A few dressed operators in place of all of T1 and T2: 10 electrons in 7 orbitals of the molecule C[SH]=S

The molecule CH₄S₂ (SMILES C[SH]=S, with its heavy atoms numbered from the left). Bond lengths in Å: C–S2 1.86; C–H5 1.09. We keep 10 electrons in 7 localized RHF/6-31G* orbitals, and freeze the other 32. Filled in the mean field: 1 = s(S3), 2 = σ(C–S2), 3 = σ(C–H5), 4 = p(S3), 5 = p′(S3). Empty: 6 = σ*(C–S2), 7 = σ*(C–H5).

H = Σ h_pq E_pq + ½ Σ (pq|rs)(E_pq E_rs − δ_qr E_ps), where E_pq = a_p†a_q + b_p†b_q, and a and b annihilate up and down electrons. Our bounds are for this finite model, defined by these rounded integrals, with h_pq = h_qp, (pq|rs) = (qp|rs) = (rs|pq) and all others zero. Repulsion integrals under 8 were replaced by their mean field. All energies are in millihartree.
h11 = −3581, h22 = −3350, h33 = −3145, h44 = −3130, h55 = −3124, h66 = −2668, h77 = −2228, h12 = 17, h14 = 43, h23 = −134, h24 = 29, h25 = 2, h26 = −62, h27 = −37, h34 = 4, h35 = 1, h36 = −55, h37 = −156, h46 = 46, h47 = −15, h56 = −27, h67 = −40
(11|11) = 536, (11|22) = 199, (11|33) = 154, (11|44) = 440, (11|55) = 451, (11|66) = 205, (11|77) = 152, (22|22) = 600, (22|33) = 378, (22|44) = 226, (22|55) = 218, (22|66) = 504, (22|77) = 373, (33|33) = 697, (33|44) = 173, (33|55) = 165, (33|66) = 389, (33|77) = 637, (44|44) = 432, (44|55) = 393, (44|66) = 228, (44|77) = 170, (55|55) = 448, (55|66) = 220, (55|77) = 162, (66|66) = 481, (66|77) = 386, (77|77) = 636
(14|14) = 87, (15|15) = 92, (23|23) = 15, (26|26) = 122, (27|27) = 14, (36|36) = 21, (37|37) = 155, (45|45) = 23, (46|46) = 13, (67|67) = 20
(11|24) = −9, (11|26) = −23, (11|46) = −44, (11|56) = 29, (22|14) = −8, (22|23) = 22, (22|24) = 20, (22|25) = −11, (22|26) = 17, (22|36) = 27, (22|37) = 76, (22|46) = 37, (22|56) = −26, (22|67) = 8, (33|14) = −14, (33|23) = 16, (33|24) = 19, (33|25) = −12, (33|26) = 104, (33|27) = 23, (33|46) = 30, (33|47) = 8, (33|56) = −20, (33|67) = 8, (44|24) = −12, (44|26) = −25, (44|46) = −34, (44|56) = 18, (55|24) = −10, (55|25) = 8, (55|26) = −25, (55|37) = 8, (55|46) = −29, (55|56) = 24, (66|23) = 15, (66|24) = 16, (66|25) = −10, (66|26) = 43, (66|36) = 17, (66|37) = 87, (66|46) = 36, (66|56) = −24, (77|14) = −13, (77|23) = 9, (77|24) = 20, (77|25) = −13, (77|26) = 106, (77|27) = 17, (77|37) = −19, (77|46) = 30, (77|56) = −20
(14|16) = −18, (15|16) = 12, (23|27) = 12, (23|36) = 15, (23|37) = 8, (23|67) = 13, (24|26) = 17, (24|37) = 8, (25|26) = −12, (26|37) = 42, (26|46) = 10, (27|36) = 12, (27|67) = 15, (36|67) = 17, (37|46) = 11, (46|56) = −8

Can we bound the energy E of the lowest singlet to within 0.1 with a few well-chosen sums of cubic operators? The variational 2-RDM (two-electron reduced density matrix) lower bound, or bootstrap, is a semidefinite program. Its unknowns are the one- and two-body moments (expectation values), and it minimizes ⟨H⟩ under conditions that the true state meets. The moments that it finds, the minimizer, need not be those of any state. They can be taken real, and averaged over spin rotations. We start with the sum rules ⟨N⟩ = 10, ⟨E_pq N⟩ = 10⟨E_pq⟩ and ⟨S²⟩ = 0, and with ⟨O†O⟩ ≥ 0 for every O that removes two electrons (the P condition), adds two (Q) or moves one (G). The three-index conditions T1 and T2 are large, so we impose them only on a few chosen operators, such as eigenvectors of their matrices at the current minimizer. Each can give a separate inequality, or a row of a small matrix, which covers their combinations too. At each step we try further conditions, shortlist them by their results, and from that list keep the cheapest that meets the target, or else the cheapest that gains at least two thirds as much as the best.

For orbital 1, say, α1 = a1†a1, β1 = b1†b1, α1′ = 1 − α1, n1 = E11, m1 = 2 − n1, S1 is its spin, and z1 projects on zero occupation. A configuration lists the number of electrons in each orbital. The upper bound comes from a truncated configuration-interaction (CI) trial state, here multireference CISD (up to two electrons moved from 2222200 or 2022220), at −19222.165. Its main configurations, with their weights rounded down, are 2222200 98.0%, 2022220 0.86%, 2202202 0.76%, 2112211 0.15%, 2121220 0.03%. We build several such states with the help of full CI, which is affordable here, and pick one with a small error. Full CI also guides the search, by showing how much is left to gain. Numbers are computed in floating point unless they are called proved. Proved bounds are rounded outwards. Unproved energies and gains can be off by 1 in their last digit, as we round them so that they add up. Working uses the printed numbers, an expectation value given without working uses the unrounded moments, and a 0 may be a small number rounded.

Step 1. P, Q and G give −19223.151, which leaves a gap of 0.986. We show a few of the moments, rounded, in units of 10⁻⁵. We mostly pick ones that differ a lot from the trial state's, or that a test below depends on.
moment | meaning | trial state | minimizer
z3 | σ(C–H5) empty | 784 | 849
m2m3 | holes in σ(C–S2) times holes in σ(C–H5) | 202 | 439
m3n6 | holes in σ(C–H5) times electrons in σ*(C–S2) | 284 | 574
n6n7 | electrons in σ*(C–S2) times electrons in σ*(C–H5) | 209 | 539
E62² | a pair from σ(C–S2) to σ*(C–S2) | −18562 | −19140
E73² | a pair from σ(C–H5) to σ*(C–H5) | −17456 | −17985
E23E76 | electrons from σ(C–H5) to σ(C–S2) and from σ*(C–S2) to σ*(C–H5) | −1244 | −1445
Against the trial state, the minimizer changes the terms of H that move no electrons by +1.13. Among the others, it saves most on moving a pair from σ(C–H5) to σ*(C–H5) (−0.82), then a pair from σ(C–S2) to σ*(C–S2) (−0.70).
With K = n6 + n7 electrons excited, ⟨K(K − 1)⟩/⟨K⟩ would be 1 for double excitations alone. It is 1.02 in the trial state and 1.21 in the minimizer, whose excitations come in larger bunches.

Erdahl's T1 condition is ⟨O†O + OO†⟩ ≥ 0 for any sum O of products of three annihilators. The three-body terms cancel. T2 is like T1, but for products of a creator followed by two annihilators.
We count one eigenvector for each spin multiplet, and mark the quartets with a star. T1's lowest eigenvalues are −100, −96, −95, −90, −56, −50, −44, −40, −9.5, −3.6, −1.1, −0.7, −0.3. T2's lowest eigenvalues are −184, −172, −169, −161, −146, −141, −136, −132, −102*, −99, −99*, −94*, −93. The lowest eigenvector of T2 begins 0.44 a6†a7b6 − 0.29 a6†a7b3 − 0.28 a3†b3a2 − 0.23 b7†b6b2 − 0.23 a6†b7a6. These terms carry 46% of its weight, and on their own give ⟨O†O + OO†⟩ = 90, so the small terms are what makes it negative.

To find the numbered tests, we scan thousands of simple three-index inequalities at the minimizer, and pick a few that it breaks, favouring short ones with a large estimated gain.

(1) This tests the amplitude for moving two electrons from σ(C–H5) and σ*(C–S2) to σ(C–S2) and σ*(C–H5) with the T2 operators u = b3†a3a7, v = b3†a2a6 and w = b2†a3a6, writing (u,v) for ⟨u†v + vu†⟩.
(u,u) = ⟨α3β3′α7 + α3′β3α7′⟩ = ⟨α3′ − α3′β3′ − α3′α7 + β3′α7⟩ = 904 − 849 − 896 + 839 = −2, which is already impossible
(v,v) = ⟨α2β3′α6 + α2′β3α6′⟩ = ⟨α2′ − α2′β3′ − α2′α6 + β3′α6⟩ = 1019 − 125 − 1017 + 162 = 39
(w,w) = ⟨β2′α3α6 + β2α3′α6′⟩ = ⟨α3′ − β2′α3′ + β2′α6 − α3′α6⟩ = 904 − 125 + 969 − 124 = 1624
(u,v) = ⟨a3†a7†a6a2⟩ = −3
(u,w) = ⟨−a7†b2†b3a6⟩ = 262
(v,w) = ⟨−a3†b3†b2a2⟩ = −232
For O = 4u − 2v − w, (O,O) = 16(−2) + 4(39) + 1624 − 16(−3) − 8(262) + 4(−232) = −1228, which is impossible. The trial state gives 315. Mixing in 1228/1543 ≈ 80% of the trial state would repair it, so alone it can close at most that much of the gap.

T2′ extends T2 by letting each of its two squares add its own single annihilators, on any of the same orbitals, to O. Three sets in braces give the orbitals for each of O's three factors. Eigenvectors halfway to the trial state are taken at the mean of its moments and the minimizer's. Hastings's perturbative operators are [T, a_p] for empty p and [T†, a_p] for filled p, where T = ½ Σ (pi|qj) E_pi E_qj/(ε_i + ε_j − ε_p − ε_q), over filled i, j and empty p, q, has the double excitations of first-order perturbation theory, and ε is the diagonal of the Fock matrix.
A condition's cost is its number of Lagrange multipliers: one for an equation or inequality, and r(r + 1)/2 for each spin block with r rows, which makes 3724 for P, Q and G. Its gain is the rise in the bound when we add it and solve again.
To search for good orbitals for a type of condition, we estimate the gains of many choices, solve with up to three of the most promising, and list the best. Other candidates may just take the orbitals of a numbered test. In all we solve with 14 conditions, and list 12.
condition | cost | gain
(1) alone | 1 | 0.392
11 lowest T1 eigenvectors as separate inequalities | 11 | 0.469
11 lowest T2 eigenvectors as separate inequalities | 11 | 0.471
13 lowest T1 eigenvectors as separate inequalities | 13 | 0.469
8 lowest T1 eigenvectors halfway to the trial state as one matrix | 36 | 0.716
11 lowest T2 eigenvectors as one matrix | 48 | 0.660
11 lowest T2 eigenvectors halfway to the trial state as one matrix | 48 | 0.735
11 lowest T1 eigenvectors as one matrix | 66 | 0.665
22 lowest T2 eigenvectors as one matrix | 157 | 0.703
T2 on {2,3}†{2,3}{6,7} | 172 | 0.559
T2′ on the perturbative operators | 210 | 0.152
T2′ on the commutators [H, a_p] | 231 | 0.000
We keep the 8 lowest T1 eigenvectors halfway to the trial state as one matrix, and the gap falls to 0.270.

Step 2.
moment | meaning | trial state | minimizer
m3n7 | holes in σ(C–H5) times electrons in σ*(C–H5) | 3261 | 3340
n6n7 | electrons in σ*(C–S2) times electrons in σ*(C–H5) | 209 | 352
S2·S7 | spin correlation of σ(C–S2) and σ*(C–H5) | 38 | 64
E73² | a pair from σ(C–H5) to σ*(C–H5) | −17456 | −17628
E72E63 | electrons from σ(C–S2) to σ*(C–H5) and from σ(C–H5) to σ*(C–S2) | 42 | −273

T1's lowest eigenvalues are −33, −25, −22, −19, −14, −9.5, −7.1, −2.8, −1.3, −0.3. T2's lowest eigenvalues are −60, −57, −50, −44, −38, −38, −34, −34*, −33, −32*, −29, −27, −25*. The lowest eigenvector of T2 begins 0.60 a2†a7b2 + 0.45 a7†b7a7 − 0.34 a2†b7a2 + 0.26 b2†b7b2 − 0.21 a7†b7a2. These terms carry 79% of its weight, and on their own give ⟨O†O + OO†⟩ = 723.

(2) This tests the spins and occupations of σ(C–S2), σ(C–H5) and σ*(C–H5) with the T1 operators u = a2a3b7 and v = b2a3a7.
(u,u) = ⟨α2α3β7 + α2′α3′β7′⟩ = ⟨β7 + α2′α3′ − α2′β7 − α3′β7⟩ = 877 + 37 − 90 − 803 = 21
(v,v) = ⟨β2α3α7 + β2′α3′α7′⟩ = ⟨α7 + β2′α3′ − β2′α7 − α3′α7⟩ = 877 + 107 − 90 − 867 = 27
(u,v) = ⟨−a2†b7†b2a7⟩ = 43
For O = u − v, (O,O) = 21 + 27 − 2(43) = −38, which is impossible. The trial state gives 17.8.

We solve with 10 conditions, and list 9.
condition | cost | gain
(2) with any coefficients | 3 | 0.012
10 lowest T1 eigenvectors as separate inequalities | 10 | 0.044
11 lowest T2 eigenvectors as separate inequalities | 11 | 0.053
22 lowest T2 eigenvectors as separate inequalities | 22 | 0.057
11 lowest T2 eigenvectors as one matrix | 48 | 0.071
11 lowest T2 eigenvectors halfway to the trial state as one matrix | 48 | 0.094
10 lowest T1 eigenvectors as one matrix | 55 | 0.069
T2 on {2,3,7}†{7}{2,3,7} | 141 | 0.026
10 lowest T1 eigenvectors in one matrix with those kept | 171 | 0.100
We keep the 11 lowest T2 eigenvectors halfway to the trial state as one matrix, and the gap falls to 0.176.

Step 3.
moment | meaning | trial state | minimizer
m4 | holes in p(S3) | 93 | 111
n6 | electrons in σ*(C–S2) | 2092 | 2135
m2n7 | holes in σ(C–S2) times electrons in σ*(C–H5) | 207 | 180
m3n7 | holes in σ(C–H5) times electrons in σ*(C–H5) | 3261 | 3328
E73² | a pair from σ(C–H5) to σ*(C–H5) | −17456 | −17620

T1's lowest eigenvalues are −19, −15, −13, −9.1, −8.1, −6.1, −4.8, −1.9, −0.8, −0.2. T2's lowest eigenvalues are −31, −25, −23, −22, −21, −20, −19, −18*, −17, −16, −16, −16, −15*. The lowest eigenvector of T2 begins 0.46 a6†a7b3 + 0.25 b6†b7b3 + 0.23 a3†a7b3 − 0.22 a6†b7a3 − 0.22 a7†b7a6. These terms carry 42% of its weight, and on their own give ⟨O†O + OO†⟩ = 69.

(3) This tests the amplitude for moving a pair from σ(C–S2) to σ(C–H5) with the T2 operators u = b2†a3a7, v = b2†a2a3 and w = b3†a2a7.
(u,u) = ⟨β2′α3α7 + β2α3′α7′⟩ = ⟨α3′ − β2′α3′ + β2′α7 − α3′α7⟩ = 885 − 74 + 56 − 864 = 3
(v,v) = ⟨α2β2′α3 + α2′β2α3′⟩ = ⟨β2′ − α2′β2′ + α2′α3′ − β2′α3′⟩ = 993 − 891 + 22 − 74 = 50
(w,w) = ⟨α2β3′α7 + α2′β3α7′⟩ = ⟨α2′ − α2′β3′ − α2′α7 + β3′α7⟩ = 993 − 74 − 33 + 800 = 1686
(u,v) = ⟨−a7†a2β2′ + a7†a2α3′⟩ = −(−2) + 1 = 3
(u,w) = ⟨−a3†b3†b2a2⟩ = −119
(v,w) = ⟨−a7†b2†b3a3⟩ = 21
For O = 13u − v + w, (O,O) = 169(3) + 50 + 1686 − 26(3) + 26(−119) − 2(21) = −971, which is impossible. The trial state gives 530.

We solve with 14 conditions, and list 12.
condition | cost | gain
lowest T1 eigenvector | 1 | 0.021
lowest T2 eigenvector | 1 | 0.033
(3) with any coefficients | 6 | 0.009
10 lowest T1 eigenvectors as separate inequalities | 10 | 0.036
11 lowest T2 eigenvectors as separate inequalities | 11 | 0.043
10 lowest T1 eigenvectors as one matrix | 55 | 0.047
11 lowest T2 eigenvectors as one matrix | 56 | 0.055
10 lowest T1 eigenvectors in one matrix with those kept | 171 | 0.064
11 lowest T2 eigenvectors in one matrix with those kept | 196 | 0.065
T2′ on the perturbative operators | 210 | 0.000
T2′ on the commutators [H, a_p] | 231 | 0.000
T2 on {2,3,4,6,7}†{7}{2,3} | 265 | 0.022
We keep the 10 lowest T1 eigenvectors as one matrix, and the gap falls to 0.129.

Step 4.
moment | meaning | trial state | minimizer
m4 | holes in p(S3) | 93 | 104
n6 | electrons in σ*(C–S2) | 2092 | 2115
m4n7 | holes in p(S3) times electrons in σ*(C–H5) | 20 | 35
E62² | a pair from σ(C–S2) to σ*(C–S2) | −18562 | −18645
E73² | a pair from σ(C–H5) to σ*(C–H5) | −17456 | −17562
Against the trial state, the minimizer changes the terms of H that move no electrons by +0.289. Among the others, it saves most on moving a pair from σ(C–H5) to σ*(C–H5) (−0.165), then a pair from σ(C–S2) to σ*(C–S2) (−0.100).

T1's lowest eigenvalues are −3.8, −3.1, −2.8, −2.5, −2.2, −1.1, −0.9, −0.6, −0.3. T2's lowest eigenvalues are −9.8, −9.5, −8.4, −7.7, −7.2, −6.5, −6.2, −5.9, −5.4, −5.3, −4.9*, −4.8, −4.3. The lowest eigenvector of T2 begins 0.37 b7†b7b3 + 0.33 a7†a7b3 + 0.33 a3†b3a3 + 0.31 a3†a6b3 + 0.22 b3†b6b3. These terms carry 50% of its weight, and on their own give ⟨O†O + OO†⟩ = 15928.

We solve with 10 conditions, and list 9.
condition | cost | gain
9 lowest T1 eigenvectors as separate inequalities | 9 | 0.011
11 lowest T2 eigenvectors as separate inequalities | 11 | 0.019
6 lowest T1 eigenvectors halfway to the trial state as one matrix | 21 | 0.017
22 lowest T2 eigenvectors as separate inequalities | 22 | 0.020
9 lowest T1 eigenvectors as one matrix | 45 | 0.016
11 lowest T2 eigenvectors as one matrix | 56 | 0.028
T1 on {3,7}{2,3,6}{2,6,7} | 181 | 0.005
11 lowest T2 eigenvectors in one matrix with those kept | 196 | 0.038
9 lowest T1 eigenvectors in one matrix with those kept | 378 | 0.032
We keep the 11 lowest T2 eigenvectors in one matrix with those kept, and the gap falls to 0.091.

These four additions cost 335, and meet the target. Leaving out each addition in turn would lose 0.005, 0.000, 0.006 and 0.038. So step 3's addition, the costliest that the target can spare, could now be dropped, which would save 55 and leave a gap of 0.097. For comparison, P, Q and G would leave 0.111 with all of T1 at a cost of 6958, or 0.033 with all of T2′ at a cost of 74781.

For the conditions that we kept, the Lagrange multipliers write H as a constant plus terms with nonnegative expectation values (a sum-of-squares certificate, too long to print). Rounding them and the trial state, checking in exact arithmetic and rounding the result outwards proves −19222.257 ≤ E ≤ −19222.165.
Evaluating the certificate in the trial state shows where the remaining gap is, rounded so as to add up: 0.003 in P, 0.015 in Q, 0.036 in G, 0.004 in step 1's addition, 0.005 in step 3's addition and 0.028 in step 4's addition. The other condition has under 0.001. Full CI gives −19222.195, so 0.030 of the gap is the trial state's own error.